Error bounds on the π population of C2 in ClCHCHCHCHCHCH₂

C₆H₇Cl is the planar all-trans zigzag Cl–CH–CH–CH–CH–CH–CH₂, numbered 1 to 7 in that order. Its chain bonds lie in the yz plane at ±30° to +y, with the even atoms towards +z, and all its angles are 120°. It has Cl1–C2 = 1.73, C2–C3 = 1.35, C3–C4 = 1.45, C4–C5 = 1.36, C5–C6 = 1.46, C6–C7 = 1.35 and C–H = 1.09 Å. Ĥ is the Coulomb Hamiltonian of 8 π electrons (52 more are frozen) in 7 orbitals: π₁² π₂² π₃² π₄² of Hartree–Fock (RHF) in cc-pVDZ, and the 3 virtual π combinations closest to the STO-3G space. Its rounded integrals define a finite-basis problem, not the continuum one. Energies are in mEh, with totals counted from E(RHF) = −690.745 Eh. The Fock levels are π₁ −514 (53% on Cl1), π₂ −462 (26% on C5), π₃ −389, π₄ −291 (20% each on C2 and C7), π₅ 164 (22% each on C2 and C5), π₆ 299 and π₇ 398. Percentages are uncertified weights of orbitals on atoms and, below, of vectors in excitations i → a of the RHF determinant (only the largest are listed).

ψ is the lowest of 490 ¹A′ states (in Cs), and A is the π population of C2, the number of electrons in its atomic orbital. Operators are projected on these states. Atomic orbitals are the valence STO-3G functions, projected on the active orbitals and Löwdin-orthogonalized. Enclose ⟨A⟩ in ψ from the means E, a and standard deviations σ, Δ of Ĥ, A in trial states φ: the normalized Møller–Plesset wavefunctions through a given order. A sharp floor under the second level may be used. Bounds are rounded outwards. Widths are taken from the printed bounds; other table entries, intermediate steps and diagnostics use unrounded values.

As an exception, ratios quoted in the text come from the printed numbers. Bounds on sin θ and the margin after ± are rounded up, and the worst-case cos θ down.

The one-electron matrix of A has the rounded eigenvalues 0 (×6), 1. Filling the unrounded ones from either end with 4 pairs gives A₋ = 0 ≤ A ≤ A₊ = 2. Shell by shell, RHF gives 2×0.2353 (π₁) + 2×0.0001 (π₂) + 2×0.1047 (π₃) + 2×0.2015 (π₄) ≈ 1.083. The determinant's Δ² = 2×0.229² (π₁ → π₅) + 2×0.212² (π₄ → π₅) + 2×0.207² (π₁ → π₆) + 2×0.192² (π₄ → π₆) + 2×0.153² (π₃ → π₅) + 2×0.138² (π₃ → π₆) + … ≈ 0.705², and its σ² = 233² is 11% π₃ π₄ → π₅ π₆, 11% π₂ π₄ → π₅ π₇ and 7.1% π₄² → π₅². The second ¹A′ level (26% π₄² → π₅²), rounded down, is β = 210. A verified Cholesky factorization of Ĥ − β plus a rank-one term proves that only ψ lies below it (this step needs the whole matrix, and is not timed below).

Write ψ = φ cos θ + χ sin θ, with χ ⊥ φ. Any admixture of levels above β adds to the spread of φ's energy, so (Temple, Eckart) tan θ ≤ σ/(β − E), which for order 1 is 109.2/(210 + 58.8): at worst, sin θ = 0.377 and cos θ = 0.9262. If B ⪰ 0 has mean b in φ, Cauchy–Schwarz gives ⟨B⟩ ≥ ⟨ψ|B|φ⟩²/b ≥ (b cos θ − Δ sin θ)²/b for a positive bracket (Weinhold). Here a = 1.082 and Δ = 0.6345. For B = A the bracket is 1.082×0.9262 − 0.6345×0.377 = 0.763, so ⟨A⟩ ≥ 0.763²/1.082 ≈ 0.53. For B = 2 − A the bracket is 0.918×0.9262 − 0.6345×0.377 = 0.611, so ⟨A⟩ ≤ 2 − 0.611²/0.918 ≈ 1.60. Without Δ, the bound a ± (A₊ − A₋) sin θ = 1.082 ± 0.753 is 1.4 times as wide.

The same steps for each trial state, with the milliseconds taken to find it, give:
φ | dimension | ms | E | σ | a | Δ | sin θ ≤ | lower | upper
RHF | 1 | <0.1 | 0.0 | 233 | 1.083 | 0.705 | 0.743 | 0.03 | A₊
order 1 | 91 | 0.3 | −58.8 | 109 | 1.082 | 0.635 | 0.377 | 0.53 | 1.60
order 2 | 420 | 0.5 | −71.7 | 58.9 | 1.078 | 0.600 | 0.205 | 0.80 | 1.35
order 3 | 490 | 0.6 | −75.1 | 33.3 | 1.075 | 0.583 | 0.117 | 0.93 | 1.22
order 4 | 490 | 0.8 | −76.1 | 18.7 | 1.073 | 0.574 | 0.0652 | 0.99 | 1.16
order 6 | 490 | 1 | −76.4 | 5.44 | 1.072 | 0.568 | 0.0191 | 1.049 | 1.094
order 8 | 490 | 1 | −76.5 | 1.50 | 1.072 | 0.567 | 0.00525 | 1.065 | 1.078

The RHF value, 1.0832, is first excluded by order 8, and that proves that correlation in this space lowers ⟨A⟩ by 0.005 to 0.019. The width at order 8 is 111% of 0.0117, the distance from RHF's 1.0832 to the uncertified true 1.0715.

Diagonalization (uncertified) gives E₀ = −76.45 and ⟨A⟩ = 1.0715, and locates the slack. For some of the trial states, the table compares the bound on sin θ that an exact E₀ would allow with the true value, and then shows what the error χ is made of and how much it changes ⟨A⟩:
φ | E − E₀ | Eckart's √((E − E₀)/(β − E₀)) | true sin θ | χ | unsigned cosine of χ and (A − a)φ | linear term, sin 2θ ⟨χ, Aφ⟩ | ⟨A⟩ − a
order 1 | 18 | 0.25 | 0.17 | 83% doubles | 0.050 | −0.010 | −0.011
order 2 | 4.7 | 0.13 | 0.086 | 69% doubles | 0.061 | −0.0063 | −0.0064
order 3 | 1.3 | 0.069 | 0.045 | 59% doubles | 0.063 | −0.0033 | −0.0033
order 4 | 0.38 | 0.037 | 0.024 | 52% doubles | 0.058 | −0.0016 | −0.0016
order 6 | 0.031 | 0.011 | 0.0072 | 48% doubles | 0.037 | −0.00030 | −0.00030

At order 2, the bound on sin θ is 2.4 times the truth: it allows for an error only 286 above E₀, while the root-mean-square excitation is 686. For order 2, (A − a)φ is 95% singles and χ mainly doubles, and taking the two as parallel overstates the linear term 16-fold.

With order 8's sin θ ≤ 0.00525, the same quantity at some other places is bounded too:
place | range | RHF | a | Δ | lower | upper
Cl1 | [0, 2] | 1.9544 | 1.9575 | 0.202 | 1.9553 | 1.9597
C3 | [0, 2] | 0.971 | 0.977 | 0.584 | 0.970 | 0.983
C4 | [0, 2] | 1.012 | 1.008 | 0.583 | 1.001 | 1.015
C5 | [0, 2] | 0.982 | 0.987 | 0.581 | 0.981 | 0.994
C6 | [0, 2] | 0.982 | 0.983 | 0.585 | 0.976 | 0.990
C7 | [0, 2] | 1.016 | 1.016 | 0.561 | 1.010 | 1.023

This proves the order {C3, C6, C5} < {C4, C7} < C2 < Cl1.

Varying C2–C3, with new orbitals, order 8 gives:
C2–C3 | β − E | σ | sin θ ≤ | range | a | Δ | lower | upper
1.20 Å | 315 | 1.20 | 0.00380 | [0, 2] | 1.0630 | 0.594 | 1.0584 | 1.0676
1.35 Å | 286 | 1.50 | 0.00525 | [0, 2] | 1.072 | 0.567 | 1.065 | 1.078
1.50 Å | 247 | 1.88 | 0.00764 | [0, 2] | 1.077 | 0.535 | 1.069 | 1.086
1.60 Å | 223 | 2.15 | 0.00964 | [0, 2] | 1.080 | 0.512 | 1.069 | 1.090